Partition function of an Ising ferromagnet on a 3×6 square grid

Spins σ = ±1 on sites a to r have H = −ΣJσσ′ over 27 bonds.
J = 1: ab, ag, bc, bh, cd, ci, de, dj, ef, ek, fl, gh, gm, hi, hn, ij, io, jk, jp, kl, kq, lr, mn, no, op, pq, qr
Bound ln Z at kT = 3.

Bounds are rounded outwards (lower ones down, upper ones up), and the gaps between them come from the printed numbers.

As a trial state, keep only the tree ab, bh, ci, dj, ek, fl, gh, hi, hn, ij, io, jk, jp, kl, kq, lr, mn. Correlations multiply along it, with t = tanh(1/3) = 0.3215, so the other bonds' J⟨σσ⟩ are: ag via bh, t³; bc via hi, t³; cd via ij, t³; de via jk, t³; ef via kl, t³; gm via hn, t³; no via hi, t³; op via ij, t³; pq via jk, t³; qr via kl, t³. Gibbs–Bogoliubov adds (10t³)/T to 18 ln 2 + 17 ln cosh(1/3), so ln Z ≥ 13.514. Retuning the tree's correlations gives 13.561, with ij moving most, to 0.42.

If a random tree contains each bond with probability ρ, then H is the mean of tree models with couplings J/ρ, and convexity bounds ln Z from above. With the two trees
ag, bh, cd, ci, de, ek, fl, gh, gm, hi, ij, jp, kl, kq, lr, mn, no
ab, bc, bh, de, dj, ef, gh, hn, ij, io, jk, lr, mn, no, op, pq, qr
equally likely, ln Z ≤ 18 ln 2 + 10 ln cosh(2/3) + 7 ln cosh(1/3) ≤ 14.934. Over all 380,160 spanning trees, ρ is the effective resistance: it runs from about 0.55 on ci to about 0.70 on ab. The unrounded values give 14.775.

Any n sites can hold Σρ ≤ n − 1, and within that limit the best ρ evens out |J|/ρ. The densest part is the whole graph, with Σ|J| = 27 for 17 tree bonds. So ln Z ≤ 18 ln 2 + 17 ln cosh(9/17) ≤ 14.756, whatever the signs.

Splitting Z by the relative signs of some spins merges them into one, which feels the sum of their fields. Each line bounds one branch's ln Z with its own best ρ, after any constant ΣJσσ′/T among the merged spins.
c = j: field b + 2d + 2i + k + p; 17 ln 2 + 2 ln cosh(2/3) + 14 ln cosh(23/42) ≤ 14.20045
c = −j: field b − k − p; 17 ln 2 + 15 ln cosh(22/45) + ln cosh(1/3) ≤ 13.56349
c = j = q: field b + 2d + 2i + 2k + 2p + r; 16 ln 2 + 6 ln cosh(2/3) + 9 ln cosh(5/9) ≤ 13.6581
c = j = −q: field b + 2d + 2i − r; 16 ln 2 + 2 ln cosh(2/3) + 7 ln cosh(11/21) + 5 ln cosh(7/15) + ln cosh(1/3) ≤ 13.0051
c = −j = q: field b + r; 16 ln 2 + 7 ln cosh(10/21) + 3 ln cosh(4/9) + 5 ln cosh(1/3) ≤ 12.4156
c = −j = −q: field b − 2k − 2p − r; 16 ln 2 + 2 ln cosh(2/3) + 12 ln cosh(1/2) + ln cosh(1/3) ≤ 13.0013
The table sums Z over these branches and those of further splits, giving each its own retuned tree for the lower bound. The spins are picked greedily for the upper bound, in an untimed search. Gaps are relative to ln Z − 18 ln 2, which by enumeration is 1.594.
spins merged | ln Z ≥ | ln Z ≤ | gap | time
cj | 13.659 | 14.625 | 61% | 0.1 s
cjq | 13.755 | 14.503 | 47% | 0.3 s
cjqh | 13.814 | 14.439 | 39% | 0.4 s
cjqho | 13.904 | 14.294 | 24% | 0.7 s
cjqhoa | 13.947 | 14.242 | 19% | 1 s
cjqhoal | 13.983 | 14.210 | 14% | 2 s
cjqhoale | 14.055 | 14.097 | 2.6% | 2 s

Of ten rings of 4 bonds, none is frustrated. Enumeration gives the levels −27 (×2), −23 (×8), −21 (×46), −19 (×88), … and ln Z = 14.071. Bethe's choice ρ = 1 gives 13.950, which the bounds already show to be too low. At other temperatures, without branching, ln Z is bounded as follows.
T | tree ≥ | exact | reweighted ≤
12 | 12.53 | 12.57 | 12.63
6 | 12.71 | 12.86 | 13.07
3/2 | 19.25 | 19.56 | 20.63
3/4 | 36.71 | 36.72 | 36.94